Lowest energy at 1 flux quantum per cell in an oblique lattice with plane group p1

A spinless charge in the infinite plane has H = (−i∇ − A)² + V, with

V = −0.05 C₁ + 0.1 C₂ − 0.1 C₃
C₁ = sin x
C₂ = cos y
C₃ = cos(x − y)

The coordinates are the phases bᵢ·r of the cell's reciprocal basis, so ∇² = ∂x² + 0.5∂x∂y + 1.25∂y², with energies in units of ħ²b₁²/2m. Reciprocal vectors G = (h, j) have integer entries, and |G|² = h² + 0.5hj + 1.25j². Lengths are in units of 1/b₁. The field B = curl A is uniform, and B times the cell's area is 2π × 1. Bound the bottom E₀ of the spectrum.

Bounds are rounded outwards (lower ones down, upper ones up) unless marked ≈, and the factors exp(−X/2) and √(1 − exp(−X)) below are rounded up. Percentages come from the printed numbers.

The cell's area is 4π²/√1.1875, so B ≈ 0.1734351, and without V the Landau levels are (2n + 1)B. Term by term V ≥ −(0.05×1 + 0.1×1 + 0.1×1) = −0.25, and subdividing the cell proves V ≥ v = −0.221. Hence E₀ ≥ B + v ≥ −0.0476. By the diamagnetic inequality, E₀ is also at least its value with no field, which plane waves put above −0.0082. To mix the two, let K = (−i∇ − A)² ≥ B and write H = 0.8K + (0.2K + V). The bracket is at least the bottom of −0.2∇² + V, which plane waves put above −0.0399. So E₀ ≥ 0.8B − 0.0399 ≥ 0.0988, better than either.

Let P project on the lowest Landau level. It turns a wave exp(iG·r) into exp(−X/2) times a unitary, with X = |G|²/2B. These are the waves of V and V²:

wave | G² | sum of coefficients' sizes ≤ | X | exp(−X/2) ≤
C₁ | 1 | 1 | 2.88 | 0.237
C₂ | 1.25 | 1 | 3.604 | 0.165
C₃ | 1.75 | 1 | 5.05 | 0.081
C₄ = cos x | 1 | 1 | 2.88 | 0.237
C₅ = sin y | 1.25 | 1 | 3.604 | 0.165
C₆ = sin(x − y) | 1.75 | 1 | 5.05 | 0.081
C₇ = sin(x + y) | 2.75 | 1 | 7.93 | 0.019
C₈ = cos 2x | 4 | 1 | 11.5 | 0.004
C₉ = sin(2x − y) | 4.25 | 1 | 12.3 | 0.003
C₁₀ = cos(x − 2y) | 5 | 1 | 14.4 | 0.001
C₁₁ = cos 2y | 5 | 1 | 14.4 | 0.001
C₁₂ = cos(2x − 2y) | 7 | 1 | 20.2 | 0.001

So ‖PVP‖ ≤ 0.05×0.237 + 0.1×0.165 + 0.1×0.081 = 0.03645. Each wave leaks out of the level with amplitude √(1 − exp(−X)), so the squared coupling to higher levels is at most (0.05×0.972 + 0.1×0.987 + 0.1×0.997)² ≤ 0.0611. It's also at most ‖PV²P‖, and
V² = 0.01125 − 0.01 C₄ + 0.005 C₅ − 0.005 C₆ − 0.005 C₇ − 0.00125 C₈ + 0.005 C₉ − 0.01 C₁₀ + 0.005 C₁₁ + 0.005 C₁₂
makes that at most 0.01125 + 0.01×0.237 + 0.005×0.165 + 0.005×0.081 + 0.005×0.019 + 0.00125×0.004 + 0.005×0.003 + 0.01×0.001 + 0.005×0.001 + 0.005×0.001 ≤ 0.0150. The two blocks of H are at least B − 0.03645 ≥ 0.13698 and 3B + v ≥ 0.29930. The 2×2 matrix with that diagonal and squared coupling 0.015 gives E₀ ≥ 0.0712, which is no improvement. From above, the level's Gaussian state damps each wave by exp(−X). Centred at (1/2, 1)π, where C₁ ≈ 1.00, C₂ ≈ −1.00 and C₃ ≈ 0, it gives E₀ ≤ 0.1680.

The unitaries for (1, 0) and (0, 1) commute up to exp(±2πi × 1), so they reduce to plain phases exp(iθ₁) and exp(iθ₂). Now let P keep N levels. At each θ, Ritz's method gives an upper bound. Any E < (2N + 1)B + v is a lower one if no eigenvalue falls below it on subtracting [PV²P − (PVP)²]/[(2N + 1)B + v − E] (Schur). The best state's energy is stationary in θ, so a grid of half-spacing δ misses it by at most ½Σ|V(G)|(|h| + |j|)²δ² ≈ 0.275δ², an allowance that the lower bounds include.

N | (2N + 1)B + v | E₀ ≥ | E₀ ≤ | width/(B − E₀) | allowance for θ | time
1 | 0.30 | 0.0935 | 0.1416 | 127% | 0.00093 | 0.5 s
2 | 0.65 | 0.1247 | 0.1416 | 45% | 0.00010 | 0.4 s
4 | 1.34 | 0.1334 | 0.1385 | 14% | 0.00010 | 0.4 s
8 | 2.73 | 0.13558 | 0.13616 | 1.5% | 1.1×10⁻⁵ | 0.5 s
32 | 11.05 | 0.135663 | 0.135675 | 0.032% | 1.1×10⁻⁵ | 0.9 s

So 0.135663 ≤ E₀ ≤ 0.135675, and the lattice lowers the energy by between 0.037760 and 0.037773. The lowest level's upper bound alone finds 84% of the proved 0.037760. At other fields:

flux quanta | B | E₀ | B − E₀
0 | 0 | [−0.0082, −0.0081] | [0.0081, 0.0082]
1 | 0.1734351 | [0.135663, 0.135675] | [0.037760, 0.037773]
2 | 0.34687 | [0.2908, 0.2909] | [0.0559, 0.0561]